17 free fermions in a polyomino of 15 squares

· A B C D
E F G H I
J K L M ·
N O · · ·

A to O are unit squares. Spinless fermions fill the lowest 17 levels λₙ of the continuum −∇² in their union, which has hard walls. Bound each level and the total energy. What would spin change?

Bounds are rounded outwards (lower ones down, upper ones up). Gaps and percentages come from the printed bounds.

With area 15, the Li–Yau bound on the sum is 2π×17²/15 ≥ 121.0. Cutting the region into rectangles, and freeing each side that isn't entirely wall, lowers every level. A rectangle's levels are π² times the sum of (half-waves/length)² along x and y:

piece | size | hard on | levels/π²
A | 1×1 | left, top | (1/2)² + (1/2)² = 1/2; too high: (1/2)² + (3/2)² = 5/2
BCGHLM | 2×3 | bottom, top | 0 + (1/3)² = 1/9; (1/2)² + (1/3)² = 13/36; 0 + (2/3)² = 4/9; (1/2)² + (2/3)² = 25/36; 0 + 1 = 1; 1 + (1/3)² = 10/9; (1/2)² + 1 = 5/4; too high: 1 + (2/3)² = 13/9
DI | 1×2 | right, bottom, top | (1/2)² + (1/2)² = 1/2; (1/2)² + 1 = 5/4; too high: (1/2)² + (3/2)² = 5/2
EFJKNO | 2×3 | left, bottom | (1/4)² + (1/6)² = 13/144; (1/4)² + (1/2)² = 5/16; (3/4)² + (1/6)² = 85/144; (1/4)² + (5/6)² = 109/144; (3/4)² + (1/2)² = 13/16; (3/4)² + (5/6)² = 181/144; (1/4)² + (7/6)² = 205/144; too high: (5/4)² + (1/6)² = 229/144

Hard partitions raise every level:

piece | size | levels/π²
ABCFGHKLM | 3×3 | (1/3)² + (1/3)² = 2/9; (1/3)² + (2/3)² = 5/9; (2/3)² + (1/3)² = 5/9; (2/3)² + (2/3)² = 8/9; (1/3)² + 1 = 10/9; 1 + (1/3)² = 10/9; (2/3)² + 1 = 13/9; 1 + (2/3)² = 13/9; (1/3)² + (4/3)² = 17/9; (4/3)² + (1/3)² = 17/9; 1 + 1 = 2; too high: (2/3)² + (4/3)² = 20/9
DI, EJ | 1×2 | 1 + (1/2)² = 5/4; 1 + 1 = 2; too high: 1 + (3/2)² = 13/4
NO | 2×1 | (1/2)² + 1 = 5/4; 1 + 1 = 2; too high: (3/2)² + 1 = 13/4

Crouzeix–Raviart levels μₙ on triangles of diameter at most h give 1/λₙ ≤ 1/μₙ + (0.1893h)² (Liu). This proves λ₂₀ ≥ 21.5, which lets the Lehmann–Goerisch method turn 19 piecewise polynomial Ritz functions into lower bounds. Level by level, there are four lower bounds and two upper ones:

n | ≥ cut | ≥ enclosing 5×4 box | ≥ Liu | ≥ Lehmann | ≤ Ritz | ≤ partitioned
1 | 0.89 | 1.01 | 1.67 | 1.68354 | 1.68355 | 2.20
2 | 1.09 | 2.19 | 2.97 | 2.99270 | 2.99272 | 5.49
3 | 3.08 | 2.86 | 4.46 | 4.49338 | 4.49340 | 5.49
4 | 3.56 | 4.04 | 5.27 | 5.30613 | 5.30615 | 8.78
5 | 4.38 | 4.16 | 6.38 | 6.42801 | 6.42802 | 10.97
6 | 4.93 | 5.94 | 7.65 | 7.72691 | 7.72693 | 10.97
7 | 4.93 | 6.02 | 8.48 | 8.56922 | 8.56925 | 12.34
8 | 5.82 | 6.93 | 10.46 | 10.57524 | 10.57530 | 12.34
9 | 6.85 | 7.13 | 10.53 | 10.62974 | 10.62979 | 12.34
10 | 7.47 | 8.78 | 11.36 | 11.49882 | 11.49888 | 14.26
11 | 8.01 | 9.10 | 12.84 | 13.00508 | 13.00515 | 14.26
12 | 9.86 | 10.26 | 13.54 | 13.71952 | 13.71961 | 18.65
13 | 10.96 | 10.48 | 13.79 | 13.99529 | 13.99538 | 18.65
14 | 12.33 | 11.44 | 15.92 | 16.16308 | 16.16335 | 19.74
15 | 12.33 | 11.86 | 16.53 | 16.78803 | 16.78844 | 19.74
16 | 12.40 | 12.33 | 17.82 | 18.11531 | 18.11641 | 19.74
17 | 14.05 | 13.42 | 18.66 | 18.97366 | 18.97560 | 19.74

Below, bracketing sums the cut and partitioned columns, and the finer Liu row and the last row sum theirs. The other rows are separate runs. Rows with a polynomial degree use Lehmann–Goerisch and Ritz, on meshes that are plain or graded towards the re-entrant corners. Liu's totals are compared with the last upper bound.

method | size | total ≥ | total ≤ | gap/upper | time
bracketing | 4 and 4 pieces | 122 | 226 | 46% | –
Liu, h = 0.50 | 342 edges | 151.2 | – | 16% | 30 ms
Liu, h = 0.13 | 5688 edges | 178.3 | – | 1.3% | 0.6 s
degree 2 | 103 functions | no bound, as Ritz value 19 is 23.44 | 190.9 | – | 8 ms
degree 3 | 244 functions | 177.2 | 181.6 | 2.4% | 30 ms
degree 3, graded | 550 functions | 178.7 | 181.2 | 1.4% | 60 ms
degree 5, graded | 2446 functions | 180.6636 | 180.6680 | 0.0024% | 0.2 s

With spin ½, the 17 particles can share orbitals.

up, down | lower | upper | share of the polarized energy
16, 1 | 163.37 | 163.38 | 90%
15, 2 | 148.25 | 148.26 | 82%
14, 3 | 135.95 | 135.96 | 75%
13, 4 | 125.09 | 125.10 | 69%
12, 5 | 117.53 | 117.54 | 65%
11, 6 | 111.53 | 111.54 | 62%
10, 7 | 107.10 | 107.11 | 59%
9, 8 | 106.18 | 106.19 | 59%